Completing the square for He₂H₆⁹⁺ as an eclipsed trigonal dumbbell

Nucleus 1 (charge 2) is at (0,0,0.4); nucleus 2 (charge 2) is at (0,0,−0.4); nuclei 3–5 (charge 1) are at height z = 0.8, 0.48 from the z axis, at azimuths 0°, 120° and 240°; nuclei 6–8 (charge 1) are at height z = −0.8, 0.48 from the z axis, at azimuths 0°, 120° and 240°. They are held fixed. An electron in ℝ³, at distances r₁, …, r₈ from them, has H = −½Δ − 2/r₁ − 2/r₂ − 1/r₃ − … − 1/r₈ in atomic units. We bound its ground energy E from below by an inequality that holds point by point.

Bounds are rounded outwards (lower ones down, upper ones up), and the proved floor on W also leaves a small margin. Gaps, and the percentages of them closed, come from the printed numbers.

For any real vector field F, ‖∇ψ + Fψ‖² ≥ 0 shows that E is at least the infimum of W = V + ½div F − ½|F|², V being H's potential. With unit vectors uᵢ pointing away from the nuclei, div uᵢ = 2/rᵢ. So F = 2u₁ + 2u₂ + u₃ + u₄ + u₅ + u₆ + u₇ + u₈ cancels V exactly, but reaches |F| = 10 far away and proves only E ≥ −50.

The point group D₃h makes the sites within {1,2} and {3–8} equivalent. The distances are
site | to 1 | to 2 | to 3 | to 4 | to 5 | to 6 | to 7 | to 8
1 | 0 | 0.8 | 0.625 | 0.625 | 0.625 | 1.29 | 1.29 | 1.29
3 | 0.625 | 1.29 | 0 | 0.831 | 0.831 | 1.6 | 1.80 | 1.80

Keep those cusps but let F = Σ fᵢuᵢ weaken with tᵢ = rᵢ/(rᵢ + 1). Then V + ½div F = Σ [(fᵢ − Zᵢ)/rᵢ + ½uᵢ·∇fᵢ], Zᵢ being the charges. Tuning the coefficients, and then searching among round ones nearby, gives
f₁ = 2 − 1.5t₁ − t₁² + 3t₁t₂ − t₁(t₃+t₄+t₅) + 1.5t₁(t₆+t₇+t₈),
f₃ = 1 − 2t₃ − 3.5t₃² + t₃t₁ + t₃(t₄+t₅) + 0.5t₃t₆,
and the others by symmetry. Far away every t is 1, so Σ fᵢ = 2×4 + 6×(−1) = 2 and W = −2. At some nearer points, in floating point, with W from the two rounded columns before it:
point | all tᵢ | all fᵢ | V + ½div F | ½F² | W
centroid | 0.29 0.29 0.48 0.48 0.48 0.48 0.48 0.48 | 1.94 1.94 −0.06 −0.06 −0.06 −0.06 −0.06 −0.06 | −10.402 | 0.000 | −10.402
midway 1–3 | 0.24 0.51 0.24 0.40 0.40 0.59 0.61 0.61 | 2.34 1.22 0.64 0.11 0.11 −0.30 −0.35 −0.35 | −8.505 | 2.087 | −10.592
midway 3–4 | 0.32 0.55 0.29 0.29 0.42 0.62 0.62 0.64 | 2.53 1.19 0.50 0.50 0.06 −0.39 −0.39 −0.42 | −7.679 | 3.450 | −11.129
midway 1–6 | 0.39 0.24 0.51 0.54 0.54 0.39 0.47 0.47 | 1.69 2.12 −0.07 −0.21 −0.21 0.23 −0.06 −0.06 | −9.626 | 1.973 | −11.599
midway 3–6 | 0.38 0.38 0.44 0.54 0.54 0.44 0.54 0.54 | 2.01 2.01 0.17 −0.20 −0.20 0.17 −0.20 −0.20 | −8.491 | 3.345 | −11.836
At a nucleus W stays finite, but can depend on the direction of approach: −11.90 ± 0.19 at 1 and −10.12 ± 2.00 at 3. The lowest value that a search finds is −12.218, at the distances 0.46, 0.87, 1.0, 0.66, 0.66, 1.5, 1.2, 1.2 from the nuclei. Points prove nothing between them, so interval arithmetic covers space, up to symmetry, with about 20000 boxes, and proves W ≥ −12.23 in all of them and beyond. Hence E ≥ −12.23.

W is concave in the coefficients, so tuning them is a convex problem. The proved floors below come from unrounded coefficients, tuned with a penalty on their size and a margin far away to spare boxes; the last column is the optimum without those, on sample points and uncertified. If ten million boxes give no proof, the penalty is raised, and the table counts only the last try. Gaps are measured from the top of −11.5223 ≤ E ≤ −11.5164, which 17 Sturmian shells give in 6.2 s.
terms in fᵢ | coefficients | E ≥ | gap/(−E) | boxes | time | optimum
tᵢ | 2 | −14.6 | 27% | 2000 | 0.6 s | −14.6
up to tᵢ² | 4 | −12.7 | 10% | 40000 | 0.7 s | −12.6
up to tᵢ⁴ | 8 | −12.41 | 7.8% | 20000 | 0.5 s | −12.38
up to tᵢ², tᵢtⱼ | 12 | −11.81 | 2.5% | 600000 | 10 s | −11.79
up to tᵢ³, tᵢtⱼ | 14 | −11.66 | 1.2% | 7000000 | 86 s | −11.65
up to tᵢ⁴, tᵢtⱼ, tᵢ²tⱼ, tᵢtⱼ² | 32 | −11.63 | 0.99% | 2000000 | 17 s | −11.53

From the optimum −12.6, two more powers of tᵢ close 20% of the gap, and the products tᵢtⱼ instead close 75%. Leaving out one product and its symmetric partners lowers the optimum −11.79 to −11.95 for t₁t₆ (1.29 apart), −11.92 for t₁t₂ (0.8 apart) and −11.85 for t₁t₃ (0.625 apart), but widens the fourth row's optimal gap by under a fifth for t₃t₄ (0.831 apart), t₃t₆ (1.6 apart) or t₃t₇ (1.80 apart).